Seven protons and nine neutrons in the 0g9/2 shell with a delta force: bounds on the lowest I = 1, T = 1 level

Seven protons and nine neutrons occupy one j = 9/2 orbit, a finite basis of 20 states, as in the simplest model of ⁹⁶Ag on a ⁸⁰Zr core. In MeV,
H = −2 n₀ − 1.55 n₁ − 0.48 n₂ − 0.67 n₃ − 0.25 n₄ − 0.55 n₅ − 0.15 n₆ − 0.6 n₇ − 0.08 n₈ − 1.09 n₉,
where n_J counts the pairs of angular momentum J = 0, …, 9 (isospin 1 for even J, 0 for odd). The pair energies are those of an attractive contact force whose spin-triplet strength is 1.5 times its singlet strength, scaled and rounded. Bound E, the lowest of the four levels with total spin I = 1 and isospin T = 1.

After allowing for any numerical error, bounds are rounded outwards (lower ones down, upper ones up), and the certificate's collected terms down. Gaps and percentages come from the printed numbers.

⟨H⟩ depends only on the mean n_J ≥ 0, so minimizing it under any conditions that every state obeys bounds E from below. There are 16·15/2 = 120 pairs, so E ≥ 120·(−2) = −240. Written as a sum over pairs, T² fixes Y = n₀ + n₂ + n₄ + n₆ + n₈ at T(T + 1)/2 + 3·16·14/8 = 85. Likewise I² fixes X = 2 n₁ + 6 n₂ + 12 n₃ + 20 n₄ + 30 n₅ + 42 n₆ + 56 n₇ + 72 n₈ + 90 n₉ at I(I + 1) + 16·14·j(j + 1) = 2 + 5544 = 5546. These sum rules give −144.26, at n₀ = 931/18, n₈ = 599/18 and n₉ = 35.

The square of the rank-k multipole operator (k = 2, …, 9) can't be negative. Recoupled into pairs, it is G_k = 16 + 2 Σ R_k(J) n_J ≥ 0, with R_k(J) = −10(−1)^J{9/2 9/2 J; 9/2 9/2 k} (a 6j symbol). The isovector one (k ≥ 1) is G′_k = 48 + 2 (Σ_(J even) − 3 Σ_(J odd)) R_k(J) n_J ≥ 0. The four holes form pairs too. In a channel of w = 2J + 1 (singlet) or 3(2J + 1) (triplet) states, reordering the operators counts h_J = n_J + w(1 − 2·16/20) ≥ 0 of them, so n₀ ≥ 9/5, n₁ ≥ 9/5, n₂ ≥ 9, n₃ ≥ 21/5, n₄ ≥ 81/5, n₅ ≥ 33/5, n₆ ≥ 117/5, n₇ ≥ 9, n₈ ≥ 153/5 and n₉ ≥ 57/5. The SO(5) quasi-spin Casimir gives n₀ = [(16 − v)(10 − v)/4 + t(t + 1) − 2]/10 at seniority v and reduced isospin t. State counting allows (v, t) = (2, 0) and (4, 1), with n₀ = 13/5 and 9/5, so n₀ ≤ 13/5.

Of these 28 inequalities the minimum violates 17. Each step imposes the violated one that raises the bound most. Only the closest runners-up are named, and bounds come from the unrounded minima.
1. Imposing n₀ ≤ 13/5 gives E ≥ −71.38, at n₀ = 13/5, n₂ ≈ 53.59, n₈ ≈ 28.81 and n₉ = 35. In its place, G₅ (which was −100) would give −88.54, G′₉ (which was −55) would give −92.80 and G₇ (which was −89) would give −101.27.
2. Imposing n₇ ≥ 9 gives E ≥ −65.12, at n₀ = 13/5, n₂ ≈ 48.95, n₇ = 9, n₈ ≈ 33.45 and n₉ = 26. In its place, n₅ ≥ 33/5 would give −65.42, n₃ ≥ 21/5 would give −67.63 and G′₉ (which was −16) would give −67.69.
3. Imposing n₅ ≥ 33/5 gives E ≥ −59.15, at n₀ = 13/5, n₂ ≈ 42.95, n₅ = 33/5, n₇ = 9, n₈ ≈ 39.45 and n₉ = 97/5. In its place, G₃ (which was −45) would give −60.96.
4. G₃ = 16 − (6006 n₀ + 4550 n₁ + 2093 n₂ − 555 n₃ − 2429 n₄ − 2709 n₅ − 1120 n₆ + 1568 n₇ + 2940 n₈ − 1764 n₉)/3003 is −45.1 there. Imposing G₃ ≥ 0 gives E ≥ −55.03, at n₀ = 13/5, n₂ ≈ 26.20, n₅ = 33/5, n₆ ≈ 36.86, n₇ = 9, n₈ ≈ 19.34 and n₉ = 97/5. In its place, n₃ ≥ 21/5 would give −55.40.
5. Imposing n₃ ≥ 21/5 gives E ≥ −51.00, at n₀ = 13/5, n₂ ≈ 20.09, n₃ = 21/5, n₅ = 33/5, n₆ ≈ 39.38, n₇ = 9, n₈ ≈ 22.93 and n₉ = 76/5. In its place, G′₁ (which was −84) would give −53.27.
6. G₉ = 16 − (92378 n₀ − 75582 n₁ + 50388 n₂ − 27132 n₃ + 11628 n₄ − 3876 n₅ + 969 n₆ − 171 n₇ + 19 n₈ − n₉)/46189 is −8.9 there. Imposing G₉ ≥ 0 gives E ≥ −50.34, at n₀ = 13/5, n₁ ≈ 2.19, n₂ ≈ 15.14, n₃ = 21/5, n₅ = 33/5, n₆ ≈ 43.83, n₇ = 9, n₈ ≈ 23.43 and n₉ ≈ 13.01. In its place, G′₁ (which was −31) would give −50.36.
7. Imposing n₄ ≥ 81/5 gives E ≥ −50.31, at n₀ = 13/5, n₁ ≈ 2.19, n₂ ≈ 11.80, n₃ = 21/5, n₄ = 81/5, n₅ = 33/5, n₆ ≈ 23.10, n₇ = 9, n₈ ≈ 31.30 and n₉ ≈ 13.01. In its place, n₈ ≥ 153/5 would give −50.31.
8. Imposing n₆ ≥ 117/5 gives E ≥ −50.28, at n₀ = 13/5, n₁ ≈ 2.1487, n₂ ≈ 11.7229, n₃ = 21/5, n₄ = 81/5, n₅ = 33/5, n₆ = 117/5, n₇ = 9, n₈ ≈ 31.0771 and n₉ ≈ 13.0513.
9. G′₁ = 48 − (198 n₀ − 570 n₁ + 174 n₂ − 450 n₃ + 118 n₄ − 234 n₅ + 30 n₆ + 78 n₇ − 90 n₈ + 486 n₉)/99 is −0.051 there. Imposing G′₁ ≥ 0 gives E ≥ −50.28, at n₀ = 13/5, n₁ ≈ 2.15, n₂ ≈ 11.72, n₃ = 21/5, n₄ = 81/5, n₅ = 33/5, n₆ = 117/5, n₇ = 9, n₈ ≈ 31.08 and n₉ ≈ 13.05.
Now all 28 hold, and G₃ and G₉ are no longer tight. For a certificate, subtract the conditions with rounded multipliers, collect terms, and give all 120 pairs the lowest coefficient:
H ≥ H − 1.4836 (13/5 − n₀) − 0.66773 h₇ − 0.85364 h₅ − 0.82773 h₃ − 0.14515 h₄ − 0.11182 h₆ − 0.0051563 G′₁ − 1.0853 (Y − 85) − 0.0058523 (X − 5546)
≥ 140.69057 − 1.59139 n₀ − 1.59140 n₁ − 1.59136 n₂ − 1.59140 n₃ − 1.59136 n₄ − 1.59140 n₅ − 1.59136 n₆ − 1.59140 n₇ − 1.59136 n₈ − 1.59140 n₉
≥ 140.69057 − 120·1.59140 ≥ −50.28.
Leaving out one group at a time, the linear program falls to −51.91 without the hole pairs, to −51.83 without seniority and by just 0.0003 (before rounding) without the G′_k, and can spare the even-rank G_k or the odd-rank G_k.

Trial states in this sector bound E from above. One of greatest G₂, with n_J ≈ 1.89, 2.20, 11.15, 4.73, 16.92, 6.67, 23.44, 9.00, 31.60, 12.40, gives E ≤ −48.56. The best I = 1, T = 1 vector in 86 determinants (0.1 s), with n_J ≈ 2.51, 2.77, 9.52, 4.35, 16.84, 6.83, 24.31, 9.32, 31.82, 11.73, gives E ≤ −49.33. The best vector's excess of 0.95 MeV over −50.28 comes from the certificate's terms (multiplier times value in the unrounded state), led by 0.66773·0.319 for h₇ (22%), 0.85364·0.226 for h₅ (20%), 1.4836·0.0897 for (13/5 − n₀) (14%), 0.82773·0.152 for h₃ (13%) and 0.11182·0.909 for h₆ (11%). The other 20% is rounding and smaller terms.

For O of the form a†a†a† (T1) or a†a†a (T2), the three-body terms of O†O + OO† ≥ 0 cancel, which leaves 49 matrix conditions on the n_J, of size ≤ 10. Step 9 violates eleven, above all T2 at rank 9/2 and isospin 1/2. With all 49, a minimum (uncertified) has n_J ≈ 2.60, 2.37, 11.12, 4.20, 16.60, 6.60, 23.40, 9.00, 31.29, 12.83.
conditions | E ≥ | gap | time
sum rules | −144.26 | 5216% | <1 ms
linear program | −50.28 | 52% | 5 ms
+ T1 | −50.28 | 52% | 40 ms
+ T2 | −50.21 | 48% | 0.1 s
Gaps to the upper bound are shares of the 1.82 MeV of binding below −47.51, the mean energy of all T = 1 states. So −50.21 ≤ E ≤ −49.33 MeV, with the lower bound from the T2 row, whose own certificate isn't printed.